Making a bootstrap see the offset charge of a loop of four Josephson junctions

Superconducting islands 1, 2 and 3 and the ground, 0, are joined by the junctions 1–2, 1–3 (flux phase π), 2–0 and 3–0. A junction of the default area, 1, has capacitance C and Josephson energy 2, in units of e²/2C. A further capacitance C joins each of 1–0, 2–0 and 3–0. H = 4(n − g)ᵀc⁻¹(n − g) + V, where c is the capacitance matrix in units of C, nⱼ = −i ∂/∂φⱼ counts Cooper pairs, with no cut-off, the offset charges are g = (0.5, 0, 0.75), and
  V = −2 cos φ₂ − 2 cos φ₃ + 2 cos(φ₁ − φ₃) − 2 cos(φ₁ − φ₂).
Bound the ground energy E₀.

Bounds, including those on the charging energy, ε and the shift, are rounded outwards (lower ones down, upper ones up). Gaps and percentages come from the printed numbers.

Here c = [3, −1, −1; −1, 3, 0; −1, 0, 3], so the charging energy at g = 0 is (36n₁² + 24n₁n₂ + 24n₁n₃ + 32n₂² + 8n₂n₃ + 32n₃²)/21. With the offsets it is (36n₁² + 24n₁n₂ + 24n₁n₃ + 32n₂² + 8n₂n₃ + 32n₃² − 54n₁ − 18n₂ − 60n₃ + 36)/21. With uⱼ = exp(iφⱼ), n − g has the same commutators as n, so squares alone can't prove more than the ground energy at g = 0. But charges are integers, which makes each of these products P nonnegative:
  n₁(n₁ − 1), n₂(n₂ − 1), n₃(n₃ − 1), (n₁ + n₂)(n₁ + n₂ − 1), (n₁ + n₃ − 1)(n₁ + n₃ − 2), (n₂ + n₃)(n₂ + n₃ − 1), (n₁ − n₃)(n₁ − n₃ + 1), (n₁ − n₂)(n₁ − n₂ − 1), (n₂ − n₃)(n₂ − n₃ + 1), (n₁ + n₂ + n₃ − 1)(n₁ + n₂ + n₃ − 2)

Subtracting
  0.2n₁(n₁ − 1)
leaves the charging energy (159n₁² + 120n₁n₂ + 120n₁n₃ + 160n₂² + 40n₂n₃ + 160n₃² − 249n₁ − 90n₂ − 300n₃ + 180)/105, which is at least 0.05 for all real n. Its offset can only raise the energy, so E₀ ≥ 0.05 + min ε, where ε is the local energy of any exp F under (159n₁² + 120n₁n₂ + 120n₁n₃ + 160n₂² + 40n₂n₃ + 160n₃²)/105 + V. Take
  F = 0.55 cos φ₂ + 0.55 cos φ₃ − 0.53 cos(φ₁ − φ₃) + 0.53 cos(φ₁ − φ₂)
  ∂₁F = 0.53 sin(φ₁ − φ₃) − 0.53 sin(φ₁ − φ₂)
  ∂₂F = −0.55 sin φ₂ + 0.53 sin(φ₁ − φ₂)
  ∂₃F = −0.55 sin φ₃ − 0.53 sin(φ₁ − φ₃)
  ε = (−2085982 − 2440000 cos φ₂ − 2440000 cos φ₃ + 2090600 cos(φ₁ − φ₃) − 2090600 cos(φ₁ − φ₂) + 484000 cos 2φ₂ + 121000 cos(φ₂ + φ₃) + 210462 cos(φ₂ − φ₃) + 484000 cos 2φ₃ − 233200 cos(φ₁ + φ₂ − φ₃) − 583000 cos(φ₁ − 2φ₃) + 233200 cos(φ₁ − φ₂ + φ₃) + 583000 cos(φ₁ − 2φ₂) + 558991 cos(2φ₁ − 2φ₃) − 331462 cos(2φ₁ − φ₂ − φ₃) + 558991 cos(2φ₁ − 2φ₂))/2100000
A sum of squares proves ε ≥ −3.16, so E₀ ≥ −3.11. On the charge states (0, −1, 1), (0, 0, 0), (0, 0, 1), (0, 0, 2), (0, 1, 1), (1, 0, 0),
  H = [50/21, 0, −1, 0, 0, 0; 0, 12/7, −1, 0, 0, 0; −1, −1, 8/21, −1, −1, 1; 0, 0, −1, 44/21, 0, 0; 0, 0, −1, 0, 10/7, 0; 0, 0, 1, 0, 0, 6/7],
and the vector (0.27, 0.33, 1, 0.29, 0.36, −0.46) gives E₀ ≤ −1.3.

Level L imposes ⟨O†O⟩ ≥ 0 on products of up to L of V's exponentials, or up to L − 1 and one charge, and ⟨O†PO⟩ ≥ 0 on products of up to L − 1. The duals are checked exactly. The gap is the distance to the best upper bound, relative to the shift E₀(g) − E₀(0) ≈ 0.199.

L | free moments | lower bound without P | with P | gap | seconds
1 | 38 | −3.12 | −3.12 | 4.1 | 0.05
2 | 340 | −2.5439 | −2.4517 | 0.76 | 6

A trial state with all |nⱼ| ≤ 9 gives E₀ ≤ −2.30. At g = 0, the last bound without P and a similar trial state put E₀(0) in [−2.5439, −2.4995], so the shift lies in [0.047, 0.244]. At level 2 the heaviest term with P is about 0.27 O†PO, with P = n₁(n₁ − 1) and O ≈ 1 + 0.3u₂ + 0.3u₃ + 0.1u₃⁻¹ + 0.1u₂⁻¹ + 0.2u₁u₃⁻¹ − 0.2u₁u₂⁻¹ − 0.2u₁⁻¹u₂ + 0.2u₁⁻¹u₃, rounded to tenths and without any smaller terms.

kept at level 2 (selected cases) | lower bound | part of the full gain
no P | −2.5439 | 0%
only ⟨P⟩ ≥ 0 | −2.5438 | 0.1%
only single islands' P | −2.4717 | 78.3%
only P = n₁(n₁ − 1) | −2.4784 | 71.0%
only P = n₂(n₂ − 1) | −2.5439 | 0%
only P = n₃(n₃ − 1) | −2.5317 | 13.2%
only P = (n₁ + n₂)(n₁ + n₂ − 1) | −2.5143 | 32.1%
only P = (n₁ + n₃ − 1)(n₁ + n₃ − 2) | −2.5327 | 12.1%
only P = (n₂ + n₃)(n₂ + n₃ − 1) | −2.5439 | 0%
only P = (n₁ + n₂ + n₃ − 1)(n₁ + n₂ + n₃ − 2) | −2.5407 | 3.5%
everything | −2.4517 | 100%

The last optimum without P has ⟨n⟩ = g, and its least ⟨P⟩ is ⟨n₁(n₁ − 1)⟩ = −0.0059, which no integer charge allows.

As the first offset varies, with the products P shifted to follow it:

g₁ | E₀, from level 2 and a trial state
0 | [−2.529, −2.464]
0.2 | [−2.522, −2.450]
0.4 | [−2.47, −2.36]
0.6 | [−2.45, −2.28]
0.8 | [−2.497, −2.402]